A one-dimensional cluster ABCD with contact forces

The real line holds one particle A of mass 4, one particle B of mass 2, one particle C of mass 2 and one particle D of mass 1. H = Σpᵢ²/2mᵢ + Σgᵢⱼδ(xᵢ − xⱼ) over six pairs (ħ = 1), where g(AB) = −2, g(AC) = 0, g(AD) = −2, g(BC) = −3, g(BD) = 0 and g(CD) = −4. Is ABCD stable, and where is the bottom E of its spectrum?

Decimal bounds, including those on the margin of stability, are rounded outwards (lower ones down, upper ones up). Percentages come from the printed bounds.

A pair of reduced mass μ has the cusp exp(−κ|x|), with κ = −μg: κ(AB) = 2 × 4/3 = 8/3, κ(AC) = 0 × 4/3 = 0, κ(AD) = 2 × 4/5 = 8/5, κ(BC) = 3 × 1 = 3, κ(BD) = 0 × 2/3 = 0 and κ(CD) = 4 × 2/3 = 8/3. So AB is bound at −½ × 8/3 × 2 = −8/3, AD is bound at −½ × 8/5 × 2 = −8/5, BC is bound at −½ × 3 × 3 = −9/2 and CD is bound at −½ × 8/3 × 4 = −16/3.

Hall–Post: the internal kinetic energy is the sum of the pairs' relative ones with weights (mᵢ + mⱼ)/9, and each weight divides that pair's energy. That gives E ≥ −(8/3)/(2/3) − (8/5)/(5/9) − (9/2)/(4/9) − (16/3)/(1/3) = −6601/200 = −33.0050.

Barta: E is at least the least Hψ/ψ of any positive ψ. The product ψ of the six cusps cancels every δ, and decays in each gap at the rate a = Σκ of the pairs spanning it. With vᵢ = −∂ᵢ ln ψ/mᵢ, the twelve orderings up to reflection have
ordering | a | v | Hψ/ψ = −Σ½mv² | probability, rounded to sum to 1
ABCD | 64/15, 23/5, 64/15 | −16/15, −1/6, 1/6, 64/15 | −343/30 | 0.1410
ABDC | 64/15, 23/5, 17/3 | −16/15, −1/6, −16/15, 17/6 | −109/10 | 0.1061
ACBD | 64/15, 149/15, 64/15 | −16/15, −17/6, 17/6, 64/15 | −823/30 | 0.0653
ACDB | 64/15, 149/15, 17/3 | −16/15, −17/6, 64/15, 17/6 | −823/30 | 0.0491
ADBC | 64/15, 16/3, 17/3 | −16/15, −16/15, −1/6, 17/6 | −109/10 | 0.0916
ADCB | 64/15, 16/3, 17/3 | −16/15, −16/15, −1/6, 17/6 | −109/10 | 0.0916
BACD | 17/3, 23/5, 64/15 | −17/6, 4/15, 1/6, 64/15 | −173/10 | 0.1061
BADC | 17/3, 23/5, 17/3 | −17/6, 4/15, −16/15, 17/6 | −503/30 | 0.0799
BCAD | 17/3, 16/3, 64/15 | −17/6, 1/6, 4/15, 64/15 | −173/10 | 0.0916
BDAC | 17/3, 149/15, 17/3 | −17/6, −64/15, 16/15, 17/6 | −823/30 | 0.0370
CABD | 17/3, 149/15, 64/15 | −17/6, −16/15, 17/6, 64/15 | −823/30 | 0.0491
CBAD | 17/3, 16/3, 64/15 | −17/6, 1/6, 4/15, 64/15 | −173/10 | 0.0916
The least value, in ACBD, ACDB, BDAC and CABD, proves E ≥ −823/30 ≥ −27.4334. The probabilities go as 1/Πa, and averaging with their unrounded values gives E ≤ −16.6119.

The v need not be a gradient. Squaring ∂ᵢ + mᵢvᵢ proves E ≥ −max Σ½mv² whenever the separation speeds of two neighbours, before and after their exchange, add up to at least −2g: 4 for AB, 0 for AC, 4 for AD, 6 for BC, 0 for BD and 8 for CD. The optimum rounds to this, with v reversed and negated in mirror images.
ordering | v | Σ½mv²
ABCD | −1.53, −0.45, 1.12, 4.77 | 17.51515
ABDC | −1.53, −0.05, −0.82, 3.53 | 17.4814
ACBD | −0.94, −2.15, 2.28, 3.46 | 17.5739
ACDB | −0.92, −2.15, 3.46, 2.28 | 17.4995
ADBC | −1.54, −0.81, −0.04, 3.53 | 17.53375
ADCB | −1.61, −1.59, 0.8, 3.23 | 17.52115
BACD | −2.74, 0.18, 0.16, 4.45 | 17.49925
BADC | −2.66, −0.14, −0.5, 3.21 | 17.5439
BCAD | −2.89, 0.24, 0.26, 4.24 | 17.5337
BDAC | −2.29, −3.44, 0.92, 2.15 | 17.4762
CABD | −2.15, −0.94, 2.29, 3.44 | 17.5506
CBAD | −3.02, −0.15, 0.62, 3.89 | 17.47775
In BACD, for instance, BA has 2.92 + 1.08 = 4 with ABCD, AC has −0.02 + 0.02 = 0 with BCAD and CD has 4.29 + 3.71 = 8 with BADC. Hence E ≥ −17.5739.

For an upper bound, let the rate in a gap depend freely on the two groups that it separates: a = 5.1 for A–BCD, 5.6 for B–ACD, 6 for C–ABD, 4.2 for D–ABC, 5.5 for AB–CD, 9.2 for AC–BD and 6.2 for AD–BC.
ordering | probability, rounded to sum to 1 | v | Σ½mv² | contacts Σga
ABCD | 0.1245 | −1.275, −0.2, 0.65, 4.2 | 12.53 | −10.2 − 16.5 − 16.8 = −43.5
ABDC | 0.0872 | −1.275, −0.2, −0.5, 3 | 12.42 | −10.2 − 24 = −34.2
ACBD | 0.0744 | −1.275, −2.05, 2.5, 4.2 | 22.52 | −27.6
ACDB | 0.0558 | −1.275, −2.05, 3.6, 2.8 | 21.77 | −36.8
ADBC | 0.0773 | −1.275, −1.1, 0.1, 3 | 12.87 | −10.2 − 18 = −28.2
ADCB | 0.0828 | −1.275, −1.1, 0.3, 2.8 | 11.79 | −10.2 − 24.8 − 16.8 = −51.8
BACD | 0.1134 | −2.8, 0.025, 0.65, 4.2 | 17.08 | −11.2 − 16.8 = −28
BADC | 0.0794 | −2.8, 0.025, −0.5, 3 | 16.97 | −11.2 − 11 − 24 = −46.2
BCAD | 0.1006 | −2.8, −0.3, 0.5, 4.2 | 17.25 | −16.8 − 8.4 = −25.2
BDAC | 0.0474 | −2.8, −3.6, 0.8, 3 | 24.60 | −18.4
CABD | 0.0633 | −3, −0.8, 2.5, 4.2 | 25.35 | −18.4
CBAD | 0.0939 | −3, −0.1, 0.5, 4.2 | 18.33 | −18 − 12.4 − 8.4 = −38.8
The unrounded entries give E ≤ −17.0161, and sums of 3, 8 and 24 such functions give −17.0734, −17.1556 and −17.2055 (1.1 s).

Against E ≤ −17.2055, relative gaps are 92% for Hall–Post, 59% for Barta and 1.8% for the unrounded v, whose bound is −17.5178 (30 ms). Uncertified, the optimum's multipliers (and the trial state) give probability 0.103 (0.119) to ABCD, 0.115 (0.112) to BACD and 0.099 (0.099) to CBAD, the trial state's three likeliest orderings, while ⟨δ⟩ is 3.38 (3.35) for AB, 2.28 (2.50) for AC, 2.60 (2.54) for AD, 3.54 (3.48) for BC, 2.04 (2.08) for BD and 3.12 (3.06) for CD.

The same bound on the fragments gives thresholds of at least −10.2783 for A + BCD, −8 for AB + CD, at least −7.9349 for B + ACD, at least −7.8503 for D + ABC, −61/10 for AD + BC, at least −4.3358 for C + ABD and 0 for AC + BD. So ABCD is stable, by at least 6.9272, or about 40% of |E|.